Bounds on the spread of a 2π hole in PNO

PNO is linear, in the order P–N–O along z. It has P–N = 1.53 Å and N–O = 1.18 Å. Ĥ is the Coulomb Hamiltonian of 10 electrons (20 more are frozen) in 9 orbitals: 2π⁴ 9σ² 3π⁴ of Hartree–Fock (RHF) in cc-pVDZ, and the 4 virtual combinations closest to the STO-3G space. Its rounded integrals define a finite-basis problem, not the continuum one. Energies are in eV, with totals counted from E(RHF) = −469.950 Eh. The Fock levels are 2π −18.41, 9σ −15.81 (84% on P), 3π −10.02 (50% on P), 4π 3.91 (45% on P), 10σ 10.75 (60% on P) and 11σ 23.48 (46% on N). Percentages are uncertified weights of orbitals on atoms and, below, of vectors in excitations i → a of the RHF determinant (only the largest are listed).

ψ is the lowest of 1386 ¹A₁ states (in C₂v). An electron is suddenly removed from 2π. Bound the probability F(t) that the ion is left less than t above ψ, from k Lanczos steps on the normalized hole state. Their diagonal and off-diagonal elements a_k and b_k are fixed by its first 2k energy moments (ψ comes from an untimed, verified diagonalization). Bounds are rounded outwards. Widths are taken from the printed bounds; other table entries, intermediate steps and diagnostics use unrounded values.

The 2π spin orbital has occupation 0.9869, and its hole spreads over 2212 ²B₂ states with mean a₁ = 18.851, against Koopmans' 18.41. The variance, b₁² = 6.609², is 60% 2π 3π → 4π, 11% 3π² → 4π and 9.1% 2π 9σ → 10σ. By Cantelli, F(11) ≤ 6.609²/(6.609² + 7.851²) ≈ 0.415 and F(35) ≥ 16.149²/(6.609² + 16.149²) ≈ 0.856.

With a₂ = 33.063 and b₂ = 12.146, the orthonormal polynomials at t = 23 are p₁ = 4.149/6.609 = 0.6278 and p₂ = (−10.063×0.6278 − 6.609)/12.146 = −1.0643. So a line at 23 can hold at most 1/(1 + 0.6278² + 1.0643²) ≈ 0.396. It does so when the Lanczos matrix is extended to 3×3 with the diagonal element 23 − 12.146×0.6278/(−1.0643) ≈ 30.2, which gives the rounded weights 0.5673 at 14.3, 0.3957 at 23 and 0.0370 at 44.8. By the Chebyshev–Markov–Stieltjes inequalities, its weight below t, without and with that line, encloses the true one: F(23) is in [0.567, 0.964]. No gap is needed.

The chain goes on with (a, b) = (47.0, 18.2), (58.2, 25.5), …, and 32 steps take 81 ms. The table bounds F(t), and its last row the most that any cell of a fine partition of the energy axis can hold:
t | k = 1 | k = 2 | k = 4 | k = 8 | k = 16 | k = 32
11 | [0, 0.415] | [0, 0.200] | [0, 0.047] | [0, 0.013] | [0.001, 0.006] | [0.003, 0.004]
15 | [0, 0.747] | [0, 0.693] | [0, 0.676] | [0.001, 0.660] | [0.004, 0.644] | [0.093, 0.364]
17 | [0, 0.928] | [0.006, 0.909] | [0.237, 0.812] | [0.386, 0.763] | [0.584, 0.696] | [0.662, 0.666]
19 | [0, 1] | [0.184, 0.940] | [0.498, 0.843] | [0.562, 0.803] | [0.633, 0.746] | [0.664, 0.667]
21 | [0.095, 1] | [0.413, 0.953] | [0.603, 0.878] | [0.634, 0.845] | [0.669, 0.798] | [0.752, 0.780]
23 | [0.282, 1] | [0.567, 0.964] | [0.657, 0.918] | [0.680, 0.893] | [0.709, 0.860] | [0.775, 0.784]
27 | [0.603, 1] | [0.723, 0.983] | [0.734, 0.977] | [0.772, 0.959] | [0.823, 0.937] | [0.885, 0.921]
35 | [0.856, 1] | [0.856, 1] | [0.908, 0.995] | [0.924, 0.991] | [0.937, 0.985] | [0.950, 0.979]
any one line | ≤ 1 | ≤ 0.91 | ≤ 0.77 | ≤ 0.69 | ≤ 0.65 | ≤ 0.52

Diagonalization (uncertified) finds the main lines 0.096 at 14.25 (79% 3π² → 4π), 0.49 at 15.13 (47% 2π hole), 0.070 at 15.83 (80% 3π² → 4π) and 0.054 at 20.67 (32% 3π³ → 4π²). The widest interval left, at t = 15, is 0.13 eV from the line at 15.13. By k = 32, at least 48% of the 2π hole is provably outside its strongest line.

For each hole, the same bounds on F at a window's two ends bound the weight in it:
hole | occupation | a₁ | b₁ | k | heaviest Ritz line | window | weight in it
2π | 0.987 | 18.85 | 6.61 | 32 | 0.499 at 15.13 | 13 to 17 | [0.658, 0.663]
9σ | 0.989 | 15.82 | 3.00 | 32 | 0.909 at 15.00 | 13 to 17 | [0.909, 0.910]
3π | 0.959 | 10.84 | 4.95 | 32 | 0.939 at 9.76 | 8 to 12 | [0.939, 0.940]